Temple and Lehmann bounds for the Debye-screened Cornell potential for strangeonium in the s wave

In the continuum in three dimensions, H = −2∇² + V(r), in GeV and GeV⁻¹, for two quarks of mass 0.5, with V(r) = −0.5e^(−0.1r)/r + 2(1 − e^(−0.1r)). Bound the lowest level E with ℓ = 0, using N-term polynomials in r times r e^(−0.4r) or in r² times r e^(−0.05r²) as reduced radial functions. Errors are relative to the binding energy below V(∞) = 2.

Bounds are rounded outwards (lower ones down, upper ones up), and Temple's parameter ρ is rounded down. Errors and the gap come from the printed numbers.

Temple's bound, E ≥ ⟨H⟩ − σ²/(ρ − ⟨H⟩) with σ² = ⟨H²⟩ − ⟨H⟩², follows from (H − E)(H − ρ) ≥ 0. It needs a ρ above ⟨H⟩ and no higher than the rest of this sector's spectrum. Interval arithmetic shows V ≥ 1.4528 − 0.00849408/sinh²(0.16r) − 1.425408 sech²(0.16r). That Pöschl–Teller potential, a constant plus 2[α²s(s − 1)/sinh²(αr) − α²b(b + 1) sech²(αr)] with α = 0.16, s = 0.79 and b = 4.8, adds 2[−α²(b − s − 2n)²] to that constant for n nodes. It therefore has its second level at 1.4528 + 2[−(0.16·2.01)²] ≈ 1.2459, so take ρ = 1.24. For reference, node counting gives 0.73456055 < E < 0.73456057. The tables give the N-term Ritz upper bound, that state's variance and Temple bound, and Lehmann's lower bound. Brackets give errors from the middle of the node count's interval.

For u = r e^(−0.4r), Hu/u = 1.6/r + 1.68 − 0.5e^(−0.1r)/r − 2e^(−0.1r). ⟨1/r⟩ = 2/5 = 0.4, ⟨e^(−0.1r)/r⟩ = 128/405 ≈ 0.3160494 and ⟨e^(−0.1r)⟩ = 512/729 ≈ 0.7023320, so ⟨H⟩ ≈ 0.757311. The square is 2.56/r² + 5.376/r + 2.8224 − 1.6e^(−0.1r)/r² − 8.08e^(−0.1r)/r − 6.72e^(−0.1r) + 0.25e^(−0.2r)/r² + 2e^(−0.2r)/r + 4e^(−0.2r), so ⟨H²⟩ ≈ 0.8192 + 2.1504 + 2.8224 − 0.4551 − 2.5537 − 4.7197 + 0.0640 + 0.5120 + 2.0480 ≈ 0.6875 and σ² ≈ 0.1140. Temple subtracts 0.1140/0.4827 ≈ 0.2362.
With u normalized and ru added, the matrices of 1, H and H² are S ≈ [[1, 3.75], [3.75, 18.75]], H ≈ [[0.757311, 2.86662], [2.86662, 17.5196]] and G ≈ [[0.687539, 1.87622], [1.87622, 19.1298]]. From the unrounded entries, Ritz's equation is λ² − 2.18017λ + 1.07739 ≈ 0. Lehmann's bound, the best Temple bound in the span, is the root below ρ of det(G − ρH − λ(H − ρS)), here λ² − 7.94477λ + 5.22233 ≈ 0.
N | Ritz | its σ² | its Temple bound | Lehmann
1 | 0.758 (1.9%) | 0.114 | 0.52 (17%) | 0.52 (17%)
2 | 0.758 (1.9%) | 0.127 | 0.49 (19%) | 0.723 (0.91%)
3 | 0.7400 (0.43%) | 0.0177 | 0.704 (2.4%) | 0.7318 (0.22%)
4 | 0.73491 (0.028%) | 0.00122 | 0.7324 (0.17%) | 0.73359 (0.077%)
6 | 0.734660 (0.0079%) | 0.00156 | 0.7315 (0.24%) | 0.73413 (0.034%)
8 | 0.73456291 (0.00019%) | 5.68×10⁻⁶ | 0.7345516 (0.00071%) | 0.7345540 (0.00052%)
At N = 8 (90 ms), the Ritz state's innermost 1% of probability carries 21% of σ², and its outermost 1% carries 46%. The node count's ρ = 1.29 would take Lehmann's bound to 0.7345550 (0.00044%).

For u = r e^(−0.05r²), Hu/u = 2.6 − 0.02r² − 0.5e^(−0.1r)/r − 2e^(−0.1r). ⟨r²⟩ = 15, ⟨e^(−0.1r)/r⟩ ≈ 0.272435 and ⟨e^(−0.1r)⟩ ≈ 0.707682, so ⟨H⟩ ≈ 0.748419. The square is 6.76 − 0.104r² + 0.0004r⁴ − 2.6e^(−0.1r)/r − 10.4e^(−0.1r) + 0.02r e^(−0.1r) + 0.08r²e^(−0.1r) + 0.25e^(−0.2r)/r² + 2e^(−0.2r)/r + 4e^(−0.2r), so ⟨H²⟩ ≈ 6.760000 − 1.560000 + 0.150000 − 0.708331 − 7.359890 + 0.047410 + 0.754398 + 0.036179 + 0.424218 + 2.045877 ≈ 0.58986 and σ² ≈ 0.02973. Temple subtracts 0.02973/0.4916 ≈ 0.06048.
Adding r²u gives S ≈ [[1, 15], [15, 375]], H ≈ [[0.748419, 11.4548], [11.4548, 382.349]] and G ≈ [[0.589861, 9.2006], [9.2006, 438.657]]. From the unrounded entries, Ritz's equation is λ² − 2.12908λ + 1.03297 ≈ 0. Lehmann's is λ² − 2.50568λ + 1.25123 ≈ 0.
N | Ritz | its σ² | its Temple bound | Lehmann
1 | 0.74842 (1.1%) | 0.02973 | 0.687 (3.8%) | 0.687 (3.8%)
2 | 0.748 (1.1%) | 0.0301 | 0.686 (3.8%) | 0.688 (3.7%)
3 | 0.7385 (0.31%) | 0.0197 | 0.699 (2.8%) | 0.708 (2.1%)
4 | 0.7376 (0.24%) | 0.0180 | 0.701 (2.7%) | 0.708 (2.1%)
6 | 0.7359 (0.11%) | 0.0140 | 0.708 (2.1%) | 0.714 (1.6%)
8 | 0.73536 (0.063%) | 0.0119 | 0.711 (1.9%) | 0.716 (1.5%)
At N = 8 (1.4 s), the Ritz state's innermost 1% of probability carries 78% of σ², and its outermost 1% carries 2%.

With ρ = 1.24, the tables give at best 0.7345540 ≤ E ≤ 0.73456291, a gap of 0.00070%.